Smearing bounds for an electron gas in four bands

Point charges Z fill space on a rigid background of charge density −3/(4πr_s³), with Coulomb forces, in Hartree units. We bound the ground-state energy per particle, ε, at r_s = 0.2, 2, 4 and 60.

Species | Fixed share | Z | Principal masses | Statistics
A | 0.1 | 1 | 1 | Fermi, eight flavours
B | 0.3 | 1 | 3, 3, 15 | Fermi, four flavours
C | 0.5 | 1 | 4, 4, 8 | Fermi, four flavours
D | 0.1 | 1 | 8, 8, 40 | Fermi, two flavours

Bounds are rounded outwards (lower ones down, upper ones up), and each species' trial energy is rounded up. Gaps come from the printed numbers.

Following Lieb and Narnhofer, smear each charge over a radius R, with a share Q(y) of it within yR. By Newton's theorem that lowers the repulsion, and with the self-energies Z²α/R added the electrostatic energy is positive. Here α = (1 + ∫₀¹Q²/y² dy)/2. The background costs ZβR²/(2r_s³) more, with β = ∫₀¹y² dQ. The best R = r_s∛(Zα/β) bounds the potential energy by −cZ^(5/3)/r_s, where c = (3/2)∛(α²β).

(a) The density ∝ y²(1 + y)(1 − y²) has Q = (168/83)y⁵ + (140/83)y⁶ − (120/83)y⁷ − (105/83)y⁸, so Q²/y² = (28224/6889)y⁸ + (47040/6889)y⁹ − (20720/6889)y¹⁰ − (68880/6889)y¹¹ − (15000/6889)y¹² + (25200/6889)y¹³ + (11025/6889)y¹⁴. Then 2α = 1 + 3136/6889 + 4704/6889 − 20720/75779 − 5740/6889 − 15000/89557 + 1800/6889 + 735/6889 = 1213572/985127, and β = 120/83 + 105/83 − 280/249 − 84/83 = 143/249. So ∛(α/β) = 1.024 and c ≤ 0.9027.

(b) The density ∝ (1 + 3y)(1 − y⁶)/y² has Q = (56/111)y + (28/37)y² − (8/111)y⁷ − (7/37)y⁸, so Q²/y² = 3136/12321 + (3136/4107)y + (784/1369)y² − (896/12321)y⁶ − (1232/4107)y⁷ − (392/1369)y⁸ + (64/12321)y¹² + (112/4107)y¹³ + (49/1369)y¹⁴. Then 2α = 1 + 3136/12321 + 1568/4107 + 784/4107 − 128/12321 − 154/4107 − 392/12321 + 64/160173 + 8/4107 + 49/20535 = 1403306/800865, and β = 56/333 + 14/37 − 56/999 − 28/185 = 1694/4995. So ∛(α/β) = 1.372 and c ≤ 0.9578.

(c) The density ∝ (1 + 2y²)(1 − y) has Q = (20/9)y³ − (5/3)y⁴ + (8/3)y⁵ − (20/9)y⁶, so Q²/y² = (400/81)y⁴ − (200/27)y⁵ + (395/27)y⁶ − (1520/81)y⁷ + (392/27)y⁸ − (320/27)y⁹ + (400/81)y¹⁰. Then 2α = 1 + 80/81 − 100/81 + 395/189 − 190/81 + 392/243 − 32/27 + 400/891 = 25714/18711, and β = 4/3 − 10/9 + 40/21 − 5/3 = 29/63. So ∛(α/β) = 1.143 and c ≤ 0.9019.

The uniform ball has α = β = 3/5 and c = 9/10, the best of these. Ideal Fermi seas, with the masses' geometric mean, bound the kinetic energy by (0.1 × 0.094472 + 0.3 × 0.060808 + 0.5 × 0.087009 + 0.1 × 0.017402)/r_s² = 0.072934/r_s². From above, fermions take the best of a Fermi sea, a polarized one and a polarized determinant of Gaussians on a bcc lattice. The species are either mixed but independent, or apart in neutral domains, and the table has each one's energy per particle.

r_s | 0.2 | 2 | 4 | 60
ε ≥, (a) | −2.691 | −0.4332 | −0.2212 | −0.01503
ε ≥, (b) | −2.966 | −0.4607 | −0.2349 | −0.01595
ε ≥, (c) | −2.687 | −0.4328 | −0.2210 | −0.01502
ε ≥, uniform balls | −2.677 | −0.4318 | −0.2205 | −0.01498
A mixed | 1.692 (sea) | −0.0433 (sea) | −0.0449 (crystal) | −0.00591 (crystal)
B mixed | 0.369 (sea) | −0.1571 (crystal) | −0.0992 (crystal) | −0.00912 (crystal)
C mixed | 0.748 (sea) | −0.1855 (crystal) | −0.1173 (crystal) | −0.01080 (crystal)
D mixed | −0.577 (polarized) | −0.1571 (crystal) | −0.0860 (crystal) | −0.00662 (crystal)
ε ≤, mixed | 0.597 | −0.1599 | −0.1015 | −0.00938
A apart | 9.520 (sea) | −0.0346 (sea) | −0.0447 (sea) | −0.01170 (crystal)
B apart | 1.672 (sea) | −0.1877 (polarized) | −0.1317 (crystal) | −0.01333 (crystal)
C apart | 1.654 (sea) | −0.2078 (crystal) | −0.1384 (crystal) | −0.01345 (crystal)
D apart | −0.149 (sea) | −0.2878 (crystal) | −0.1672 (crystal) | −0.01395 (crystal)
ε ≤, apart | 2.266 | −0.1924 | −0.1299 | −0.01328
best gap/(0.9/r_s) | 73% | 53% | 40% | 11%